Landau levels with both Rashba and Dresselhaus coupling

An electron in the continuum plane has H = ½π² + 0.4(σ_xπ_y − σ_yπ_x) + ½(σ_xπ_x − σ_yπ_y) − ½σ_z, with π = p + (−y, x) for a field B = 2, Pauli matrices σ and ħ = m = e = 1. With n the Landau index, the parity (−1)ⁿσ_z is conserved. Enclose E, the second Landau level of parity +1.

Bounds, including intermediate ones, are rounded outwards (lower ones down, upper ones up). Relative gaps and percentages come from the printed numbers.

The state (n, σ_z) has energy 2(n + ½) − ½σ_z. The Rashba term joins (n, ↑) to (n + 1, ↓), with the squared element 2·2·0.4²(n + 1) = 0.64(n + 1). The Dresselhaus term joins (n, ↓) to (n + 1, ↑), with (n + 1). The sector is a chain with energies aᵢ and bonds bᵢ from i to i + 1:
i | n, spin | aᵢ | bᵢ²
0 | 0, ↑ | 0.5 | 0.64
1 | 1, ↓ | 3.5 | 2
2 | 2, ↑ | 4.5 | 1.92
3 | 3, ↓ | 7.5 | 4
4 | 4, ↑ | 8.5 | 3.2
5 | 5, ↓ | 11.5 | 6
6 | 6, ↑ | 12.5 | 4.48
7 | 7, ↓ | 15.5 | 8
8 | 8, ↑ | 16.5 | 5.76
9 | 9, ↓ | 19.5 | 10

Cutting the chain gives upper bounds. For lower bounds, Cauchy–Schwarz trades each bond b of the tail for shifts −w and −b²/w of its two sites. If the tail then stays above ε, there are at most as many levels below ε as negative pivots dᵢ = aᵢ − ε − bᵢ²/dᵢ₊₁.

Keep 4 sites, with w alternating between 0.72 and 0.39 from b₃ on. Site 4 becomes 8.5 − 0.39 − 4/0.72 ≥ 2.554, and site 5 becomes 11.5 − 0.72 − 3.2/0.39 ≥ 2.574. Every two sites these rise by 1.2 and 0.72. At ε = 2.514:
  d₃ = 4.986 − 0.72 ≈ 4.266
  d₂ = 1.986 − 1.92/4.266 ≈ 1.53593
  d₁ = 0.986 − 2/1.53593 ≈ −0.31614
  d₀ = −2.014 + 0.64/0.31614 ≈ 0.010
With one negative pivot, E ≥ 2.514. The plain cut at ε = 2.542 has
  d₃ = 4.958
  d₂ = 1.958 − 1.92/4.958 ≈ 1.57075
  d₁ = 0.958 − 2/1.57075 ≈ −0.3153
  d₀ = −2.042 + 0.64/0.3153 ≈ −0.012
With two negative pivots, E ≤ 2.542.

Keep 8 sites, with w alternating between 0.59 and 0.36 from b₇ on. Site 8 becomes 16.5 − 0.36 − 8/0.59 ≥ 2.58067796, and site 9 becomes 19.5 − 0.59 − 5.76/0.36 ≥ 2.91000000. Every two sites these rise by 0.61 and 0.44. At ε = 2.51503526:
  d₇ = 12.98496474 − 0.59 ≈ 12.3949647
  d₆ = 9.98496474 − 4.48/12.3949647 ≈ 9.62352765
  d₅ = 8.98496474 − 6/9.62352765 ≈ 8.361492743
  d₄ = 5.98496474 − 3.2/8.361492743 ≈ 5.6022579557
  d₃ = 4.98496474 − 4/5.6022579557 ≈ 4.2709669142
  d₂ = 1.98496474 − 1.92/4.2709669142 ≈ 1.53541782508
  d₁ = 0.98496474 − 2/1.53541782508 ≈ −0.31761229625
  d₀ = −2.01503526 + 0.64/0.31761229625 ≈ 0.000000076
With one negative pivot, E ≥ 2.51503526. The plain cut at ε = 2.51503553 has
  d₇ = 12.98496447
  d₆ = 9.98496447 − 4.48/12.98496447 ≈ 9.639950049
  d₅ = 8.98496447 − 6/9.639950049 ≈ 8.3625546059
  d₄ = 5.98496447 − 3.2/8.3625546059 ≈ 5.60230628111
  d₃ = 4.98496447 − 4/5.60230628111 ≈ 4.270972803124
  d₂ = 1.98496447 − 1.92/4.270972803124 ≈ 1.535418174927
  d₁ = 0.98496447 − 2/1.535418174927 ≈ −0.31761226946
  d₀ = −2.01503553 + 0.64/0.31761226946 ≈ −0.000000024
With two negative pivots, E ≤ 2.51503553.

In exact arithmetic, with gaps relative to the cyclotron energy 2:
sites | first w | lower | upper | relative gap | seconds
2 | 1.4 | 2.4 | 3.8 | 0.70 | 0.03
3 | 0.46 | 2.51 | 2.69 | 0.090 | 0.04
4 | 0.72 | 2.514 | 2.542 | 0.014 | 0.04
5 | 0.39 | 2.5149 | 2.5170 | 0.0011 | 0.04
6 | 0.63 | 2.51503 | 2.51518 | 7.5e-5 | 0.04
8 | 0.59 | 2.51503526 | 2.51503553 | 1.4e-7 | 0.04
10 | 0.57 | 2.51503526717 | 2.51503526741 | 1.2e-10 | 0.04

The eigenstate's weights on sites 0 to 7 are about 0.0748, 0.4745, 0.4026, 0.0424, 0.0054, 2.5e-4, 1.6e-5 and 4.7e-7 (uncertified). They give ⟨σ_z⟩ ≈ −0.034. Second-order perturbation theory from site 1 gives 3.5 + 0.64/3 − 2/1 ≈ 1.713, which is below the best lower bound by 40% of 2.

The first three levels of each parity:
parity | level | lower | upper
+1 | 1 | 0.26541 | 0.26542
+1 | 2 | 2.51503 | 2.51504
+1 | 3 | 4.82470 | 4.82471
−1 | 1 | 0.78785 | 0.78786
−1 | 2 | 2.68333 | 2.68334
−1 | 3 | 4.37230 | 4.37231
The ground level has parity +1, and the first gap lies between 0.52243 and 0.52245, against 1 without spin–orbit coupling.